Two-dimensional He⁺ in an anisotropic trap, odd in x: a lower bound from the local energy, built term by term

An electron moves in the xz plane at distance r from a charge 2 fixed at the origin, and at distance ρ from the z axis. A harmonic trap centred on the origin has frequency 0.3 along z and 1 across. E is the lowest level that is odd in x. In atomic units
  H = −∇²/2 + V, with V = −2/r + ρ²/2 + 9z²/200.
A large variational calculation gives E ≈ −0.26235 (computed). The task is to prove a lower bound without a basis set.

The configurations are 0 ≤ ρ ≤ r, and V = −2/r + 9r²/200 + 91ρ²/200. The lowest state is unique and has no nodes beyond those that its symmetry forces, so it is χ times a function of r and ρ², where χ = x. As ∇²χ = 0, ∇²(χf) = χΔf, where Δf = ∇²f + 2∇χ·∇f/χ. Then, off the axis,
  |∇r|² = 1, |∇ρ|² = 1, ∇r·∇ρ = ρ/r, Δr = 3/r, Δρ = 2/ρ.

The local energy of φ = χ exp(−S) is
  W = Hφ/φ = V + ΔS/2 − |∇S|²/2.
For any state ψ of this form, integration by parts gives ⟨ψ|H − W|ψ⟩ = ∫|∇ψ − ψ∇φ/φ|²/2 ≥ 0, so E ≥ inf W (Barta's inequality). Here S must be finite inside the region. It may have cusps, but no kink across a line, which would add a delta function to W. W is concave in the coefficients of S, so optimizing them is a convex problem with one constraint for each configuration, and only a few constraints are active. Adding a multiple of f to S changes W at the rate Δf/2 − ∇S·∇f. It can raise the best bound by at most its coefficient times the sum of these rates, weighted by the active constraints' Lagrange multipliers. Limits are for ε → 0⁺. Where W diverges, the constraint is that its leading coefficient is not negative, and the rates are those of that coefficient. The rates use the printed coefficients. Multipliers and optimized values are only computed. The multipliers add up to 1, apart from those where W diverges, and negligible ones are left out. “Proved” means that W ≥ the bound, with its denominators cleared, was verified rigorously for all configurations by Bernstein subdivision. Proved bounds are rounded down, and the gaps and their percentages come from the bounds and E as printed.

Start with S = αr, for which
  W = (3α − 4)/(2r) − α²/2 + 9r²/200 + 91ρ²/200.
With α = 1.4, E ≥ −0.84 is proved, which leaves a gap of 0.58 to the computed E.
At the optimum, the active constraint is:
  (1) r = 1.07, ρ = 0 (along the axis): multiplier 1
Constraint (1) lies on ρ = 0, where
  W = (3α − 4)/(2r) − α²/2 + 9r²/200.

Each new term comes from a scan of simple ones, with constants sized from the variational wave function. Every candidate in turn is added, with all the coefficients roughly optimized, and one is picked by how much of the gap it closes, with a penalty for a long Δf. The other candidates shown are sampled afterwards, favouring those that gain, but leaving out any that beat it or nearly tie. Pairs of the candidates shown are tried too, though some may be skipped. A pair is kept only if it looks clearly better than those tried that include the term picked and have no tiny coefficient. The search also tries dropping a term that it added earlier, or changing any constant in it. These tries are reported only when they are adopted.

Round 1. About 70 candidates are tried for a term βf, including these:
  f = rρ²/(5 + r²), Δf = 6r/(5 + r²) + 7ρ²/(r(5 + r²)) − 20rρ²/(5 + r²)² + 8r³ρ²/(5 + r²)³.
  f = ln(1 + r² − ρ²), Δf = 2/(1 + r² − ρ²) − 4r²/(1 + r² − ρ²)² + 4ρ²/(1 + r² − ρ²)².
  f = rρ²/(1 + r), Δf = 6r/(1 + r) + 7ρ²/(r(1 + r)) − 9ρ²/(1 + r)² + 2rρ²/(1 + r)³.
  f = ρ², Δf = 6.
  f = r² − ρ², Δf = 2.
  f = (r² − ρ²)²/r², Δf = −4 + 20ρ²/r² − 16ρ⁴/r⁴.
With all the coefficients optimized again:
  f | rate at (1) | best β | bound
  rρ²/(5 + r²) | 0.52 | 0.95 | −0.39
  ln(1 + r² − ρ²) | −1.4 | −0.18 | −0.65
  rρ²/(1 + r) | 1.6 | 0.35 | −0.34
  ρ² | 3 | 0.17 | −0.43
  r² − ρ² | −2.0 | −0.13 | −0.57
  (r² − ρ²)²/r² | −5.0 | −0.063 | −0.63
Keep rρ²/(1 + r), so that S = αr + βrρ²/(1 + r).
With β = 0.35 and α = 1.46, E ≥ −0.341 is proved, which leaves a gap of 0.079.
At the optimum, the active constraints are:
  (1) r = 0.65, ρ = 0 (along the axis): multiplier 0.53
  (2) r = 1.3, ρ = 1.3 (perpendicular to the axis): multiplier 0.47
Constraint (2) lies on r = ρ, where
  W = (3α − 4)/(2ρ) + ρ²/2 + 13βρ/(2(1 + ρ)) − 9βρ²/(2(1 + ρ)²) + βρ³/(1 + ρ)³ − (α + 3βρ²/(1 + ρ) − βρ³/(1 + ρ)²)²/2.

Round 2. About 70 candidates are tried for a term γf, including these:
  f = ln(0.1 + r² − ρ²), Δf = 2/(0.1 + r² − ρ²) − 4r²/(0.1 + r² − ρ²)² + 4ρ²/(0.1 + r² − ρ²)².
  f = ln(0.3 + ρ²), Δf = 6/(0.3 + ρ²) − 4ρ²/(0.3 + ρ²)².
  f = ρ⁴/(1 + r)³, Δf = 20ρ²/(1 + r)³ − 33ρ⁴/(r(1 + r)⁴) + 12ρ⁴/(1 + r)⁵.
  f = rρ²/(5 + r²).
  f = r²ρ²/(0.5 + r²), Δf = 6r²/(0.5 + r²) + 16ρ²/(0.5 + r²) − 24r²ρ²/(0.5 + r²)² + 8r⁴ρ²/(0.5 + r²)³.
  f = r² − ρ².
With all the coefficients optimized again:
  f | rates at (1), (2) | weighted sum | best γ | bound
  ln(0.1 + r² − ρ²) | −4.8, 10 | 2.2 | 0.00052 | −0.339
  ln(0.3 + ρ²) | 10, −2.1 | 4.3 | 0.011 | −0.319
  ρ⁴/(1 + r)³ | 0, −0.51 | −0.24 | −0.23 | −0.306
  rρ²/(5 + r²) | 0.36, −0.49 | −0.040 | −0.32 | −0.328
  r²ρ²/(0.5 + r²) | 1.4, −2.0 | −0.20 | −0.15 | −0.312
  r² − ρ² | −0.898, 1 | −0.0059 | no gain (meaning under about 1% of what is left to gain)
Some of their pairs, including the one that looked best, as γf + δg:
  f | g | best γ, δ | bound
  ln(0.3 + ρ²) | rρ²/(5 + r²) | 0.012, 0.065 | −0.318
  ln(0.1 + r² − ρ²) | ρ⁴/(1 + r)³ | −0.0051, −0.36 | −0.302
  ln(0.3 + ρ²) | r² − ρ² | 0.025, 0.057 | −0.289
  ln(0.3 + ρ²) | ρ⁴/(1 + r)³ | 0.0091, −0.18 | −0.303
Keep ln(0.3 + ρ²) and r² − ρ², so that S = αr + βrρ²/(1 + r) + γ ln(0.3 + ρ²) + δ(r² − ρ²).
With δ = 0.06, γ = 0.026, β = 0.392 and α = 1.352, E ≥ −0.291 is proved, which leaves a gap of 0.029.
At the optimum, the active constraints are:
  (1) r = 1.01, ρ = 0.74 (at 47° to the axis): multiplier 0.68
  (2) r = 1.44, ρ = 1.44 (perpendicular to the axis): multiplier 0.24
  (3) r = 0.22, ρ = 0 (along the axis): multiplier 0.08

Round 3. About 60 candidates are tried for a term ηf, including these:
  f = ln(1 + ρ²), Δf = 6/(1 + ρ²) − 4ρ²/(1 + ρ²)².
  f = ρ⁴/r³, Δf = 20ρ²/r³ − 21ρ⁴/r⁵.
  f = ln(0.3 + r), Δf = 3/(r(0.3 + r)) − 1/(0.3 + r)².
  f = ρ²/(0.5 + r²), Δf = 6/(0.5 + r²) − 16ρ²/(0.5 + r²)² + 8r²ρ²/(0.5 + r²)³.
  f = r²ρ²/(0.5 + r²).
  f = ρ⁴/(r³(0.3 + r)), Δf = 20ρ²/(r³(0.3 + r)) − 21ρ⁴/(r⁵(0.3 + r)) − 5ρ⁴/(r⁴(0.3 + r)²) + 2ρ⁴/(r³(0.3 + r)³).
With all the coefficients optimized again:
  f | rates at (1), (2), (3) | weighted sum | best η | bound
  ln(1 + ρ²) | 0.17, −1.5, 3 | −0.0044 | no gain
  ρ⁴/r³ | 1.6, −2.5, 0 | 0.49 | 0.0062 | −0.2878
  ln(0.3 + r) | −0.46, −0.82, 8.6 | 0.18 | 0.055 | −0.2841
  ρ²/(0.5 + r²) | 0.20, −0.81, 5.5 | 0.38 | 0.053 | −0.2712
  r²ρ²/(0.5 + r²) | 0.88, −2.9, 0.26 | −0.077 | −0.066 | −0.2859
  ρ⁴/(r³(0.3 + r)) | 1.3, −0.97, 0 | 0.65 | 0.0068 | −0.2866
Keep ρ²/(0.5 + r²), so that S = αr + βrρ²/(1 + r) + γ ln(0.3 + ρ²) + δ(r² − ρ²) + ηρ²/(0.5 + r²).
With η = 0.053, δ = 0.08, γ = 0.002, β = 0.4013 and α = 1.344, E ≥ −0.2717 is proved, which leaves a gap of 0.0094.
At the optimum, the active constraints are:
  (1) r = 1.33, ρ = 1.33 (perpendicular to the axis): multiplier 0.33
  (2) r = 1.24, ρ = 0.59 (at 28° to the axis): multiplier 0.33
  (3) r = 0.84, ρ = 0.84 (perpendicular to the axis): multiplier 0.27
  (4) r = 0.18, ρ = 0 (along the axis): multiplier 0.07

Round 4. About 50 candidates are tried for a term ζf, including these:
  f = ln(0.3 + r).
  f = ρ²/r, Δf = 6/r − 5ρ²/r³.
  f = r²/(1 + r²), Δf = 8/(1 + r²)³.
  f = ρ⁴/r³.
  f = ln(1 + r² − ρ²).
With all the coefficients optimized again:
  f | rates at (1), (2), (3), (4) | weighted sum | best ζ | bound
  ln(0.3 + r) | −0.78, −0.50, −0.37, 12 | 0.32 | 0.011 | −0.2695
  ρ²/r | −1.7, 1.4, −1.2, 17 | 0.77 | 0.0050 | −0.2686
  r²/(1 + r²) | −0.54, −0.39, −0.22, 3.2 | −0.14 | −0.020 | −0.2698
  ρ⁴/r³ | −2.5, 1.2, −2.4, 0 | −1.1 | −0.0013 | −0.2705
  ln(1 + r² − ρ²) | 1, −1.4, 1, 0.43 | 0.17 | 0.0060 | −0.2705
Keep ρ²/r, so that S = αr + βrρ²/(1 + r) + γ ln(0.3 + ρ²) + δ(r² − ρ²) + ηρ²/(0.5 + r²) + ζρ²/r.
With ζ = 0.005, η = 0.047, δ = 0.082, γ = 0.0023, β = 0.4024 and α = 1.3372, E ≥ −0.2688 is proved, which leaves a gap of 0.0065.
At the optimum, the active constraints are:
  (1) r = 1.43, ρ = 1.43 (perpendicular to the axis): multiplier 0.33
  (2) r = 1.13, ρ = 0.53 (at 28° to the axis): multiplier 0.32
  (3) r = 0.74, ρ = 0.61 (at 56° to the axis): multiplier 0.19
  (4) r = 0.72, ρ = 0.72 (perpendicular to the axis): multiplier 0.14
  (5) r = 0.08, ρ = 0.08 (perpendicular to the axis): multiplier 0.02

Round 5. About 50 candidates are tried for a term κf, including these:
  f = ρ⁴/(r³(0.3 + r)).
  f = r²/(1 + r), Δf = 8/(1 + r) − 7r/(1 + r)² + 2r²/(1 + r)³.
  f = rρ²/(3 + r), Δf = 6r/(3 + r) + 7ρ²/(r(3 + r)) − 9ρ²/(3 + r)² + 2rρ²/(3 + r)³.
  f = ρ²/(5 + r²), Δf = 6/(5 + r²) − 16ρ²/(5 + r²)² + 8r²ρ²/(5 + r²)³.
  f = ρ⁴/(1 + r²), Δf = 20ρ²/(1 + r²) − 24ρ⁴/(1 + r²)² + 8r²ρ⁴/(1 + r²)³.
  f = (r² − ρ²)²/(0.3 + r)², Δf = 400(27r + 15r² + 165ρ² − 100r³ + 400rρ²)(r² − ρ²)/(r(3 + 10r)⁴).
With all the coefficients optimized again:
  f | rates at (1), (2), (3), (4), (5) | weighted sum | best κ | bound
  ρ⁴/(r³(0.3 + r)) | −0.98, 0.96, 1.4, −2.9, −35 | −0.86 | −0.00073 | −0.2683
  r²/(1 + r) | −0.86, −0.12, 0.46, 0.46, 3.3 | −0.10 | −0.018 | −0.2677
  rρ²/(3 + r) | −1.02, 0.622, 0.483, 0.435, 0.157 | 0.018 | 0.024 | −0.2683
  ρ²/(5 + r²) | −0.48, 0.30, 0.17, 0.014, 0.55 | −0.017 | −0.016 | −0.2684
  ρ⁴/(1 + r²) | −3.0, 0.91, 1.1, 0.79, 0.060 | −0.38 | −0.0066 | −0.2666
  (r² − ρ²)²/(0.3 + r)² | 0, −1.2, 0.51, 0, 0 | −0.29 | −0.0049 | −0.2676
Keep ρ⁴/(1 + r²), so that S = αr + βrρ²/(1 + r) + γ ln(0.3 + ρ²) + δ(r² − ρ²) + ηρ²/(0.5 + r²) + ζρ²/r + κρ⁴/(1 + r²).
With κ = −0.007, ζ = 0.006, η = 0.049, δ = 0.0825, γ = −0.0007, β = 0.4135 and α = 1.3377, E ≥ −0.2668 is proved, which leaves a gap of 0.0045.

In all, S = 1.3377r + 0.4135rρ²/(1 + r) − 0.0007 ln(0.3 + ρ²) + 0.0825(r² − ρ²) + 0.049ρ²/(0.5 + r²) + 0.006ρ²/r − 0.007ρ⁴/(1 + r²)
gives E ≥ −0.2668. The gap is 0.77% of the first one. Optimized, all the terms give −0.2666, and leaving out one that was added earlier would give:
  without rρ²/(1 + r): −0.382
  without ln(0.3 + ρ²): −0.2668
  without r² − ρ²: −0.301
  without ρ²/(0.5 + r²): −0.2764
  without ρ²/r: −0.2697